Bounds on the spin states of a tetrahedron of two-orbital ions with six electrons

The cluster has eight orbitals and six electrons, with model parameters in eV:
- ions A, B, C and D: orbitals a and b at ε = 0; U = 5, J = 0.8
Each atom has Σ εᵢnᵢ + U Σ nᵢ↑nᵢ↓, plus Kanamori's (U − 5J/2)nᵢnⱼ − 2J Sᵢ·Sⱼ + J(c†ᵢ↑c†ᵢ↓cⱼ↓cⱼ↑ + h.c.) for each pair of its orbitals. The hopping −t Σσ (c†ᵢσ cⱼσ + h.c.) has t = 1.4 for A(a)–B(a), B(a)–C(a), C(a)–D(a), A(a)–D(a), A(a)–C(a) and B(a)–D(a).

E(S) is this finite model's lowest energy with total spin S, measured from 5.2 eV, the rounded minimum without hopping. Which spin is lowest, and how much of the Hilbert space does a proof need?

Bounds are rounded outwards (lower ones down, upper ones up, after a tiny safety margin that can shift even round values). Differences and percentages come from the printed numbers.

Write n(s) for an atom with n electrons and spin s. The atomic multiplets used below are
- A, B, C and D: 1(1/2) at 0; 2(1) at 2.6; 2(0) at 4.2; 3(1/2) at 11

Sort the states of spin S into classes by the multiplet on each atom, merging classes that differ by a symmetry of the bond pattern. If a state's parts have lengths xₖ, then ⟨H⟩ ≥ Σ fₖxₖ² − 2Σ τₖₗxₖxₗ, where fₖ is class k's atomic energy and τₖₗ, for l < k, is the norm of the hopping between two classes. So this comparison matrix's lowest eigenvalue bounds E(S) from below. H also conserves the parity of the electron count in each of {A(a), B(a), C(a), D(a)}, A(b), B(b), C(b) and D(b), so each parity sector can have its own matrix, and E(S) is at least the least of their bounds. Numerically a lowest state lies in (even, odd, odd, odd, odd) for S = 0 and 3. There the matrix has four classes for S = 0 and one class for S = 3. Hopping within a class lowers f by the amount shown.

class | A B C D | f | τ to earlier rows, S = 0 | τ to earlier rows, S = 3 | x² at the bound, S = 0 | true weight
1 | 2(1) 2(1) 1(1/2) 1(1/2) | 0 | 4.20 within | 2.80 within | 0.594 | 0.684
2 | 2(1) 2(0) 1(1/2) 1(1/2) | 1.6 | 2.80 to 1, 1.98 within | no such state | 0.246 | 0.151
3 | 2(0) 2(0) 1(1/2) 1(1/2) | 3.2 | 2.97 to 2, 1.40 within | no such state | 0.047 | 0.041
4 | 3(1/2) 1(1/2) 1(1/2) 1(1/2) | 5.8 | 3.83 to 1, 2.42 to 2, 1.71 to 3 | no such state | 0.113 | 0.124

With their entries unrounded, the matrices' lowest eigenvalues are at least −7.673 and −2.801. Next, keep all states below a cut in f. Alone they give an upper bound. Keeping their coupling to the rest, whose own block is replaced by floors from its comparison matrix, gives a lower bound. For S = 0 the cuts keep 48, 148 and 552 of 1176 states. The last row is a verified diagonalization, and the others took 28 s in all.

method | E(0) | E(1) | E(2) | E(3)
classes by charge alone | ≥ −10.852 | ≥ −10.469 | ≥ −9.079 | ≥ −3.730
classes by multiplet | ≥ −12.985 | ≥ −13.857 | ≥ −10.700 | ≥ −3.730
classes by multiplet and parity | ≥ −9.664 | ≥ −10.604 | ≥ −8.107 | ≥ −2.801
cut at 1 eV | [−9.664, −4.199] | [−10.604, −4.199] | [−6.964, −4.199] | [−2.801, −2.799]
cut at 3 eV | [−9.664, −4.948] | [−10.224, −4.968] | [−6.801, −5.012] | [−2.801, −2.799]
cut at 6 eV | [−6.870, −6.869] | [−6.847, −6.846] | [−6.801, −6.799] | [−2.801, −2.799]
all states | [−6.8697, −6.8696] | [−6.8469, −6.8468] | [−6.8001, −6.7999] | [−2.8001, −2.7999]

For S = 0 the multiplet bound in the sector shown misses the last row's upper end by 0.8034 eV, or 12% of |E(0)|, which measures the gain from hopping. Making the true state's couplings between classes all negative changes nothing, so the slack comes from its parts not attaining the norms and floors. Finer classes needn't help: for S = 0, 1 and 2, splitting the charge classes by multiplet lowers the bound. The ground state is a singlet, and the triplet is 22.7 to 22.9 meV higher. Given its upper bound, the rows down to the cut at 6 eV already exclude the other spins shown. Comparing the bounds by multiplet and parity with each other would wrongly favour S = 1.

With every hopping scaled, the bound by multiplet and parity and a numerical eigenvector give these brackets.

factor | E(0) | E(1) | E(2) | E(3) | width/|E(0)|
0.25 | [−1.443, −1.332] | [−1.440, −1.312] | [−1.383, −1.273] | [−0.70001, −0.69999] | 8.3%
0.5 | [−3.404, −3.030] | [−3.739, −3.003] | [−3.254, −2.945] | [−1.40001, −1.39999] | 12%
1.5 | [−16.658, −10.913] | [−18.043, −10.896] | [−13.283, −10.861] | [−4.20001, −4.19999] | 53%
2 | [−23.817, −15.029] | [−25.629, −15.015] | [−18.549, −14.988] | [−5.651, −5.599] | 58%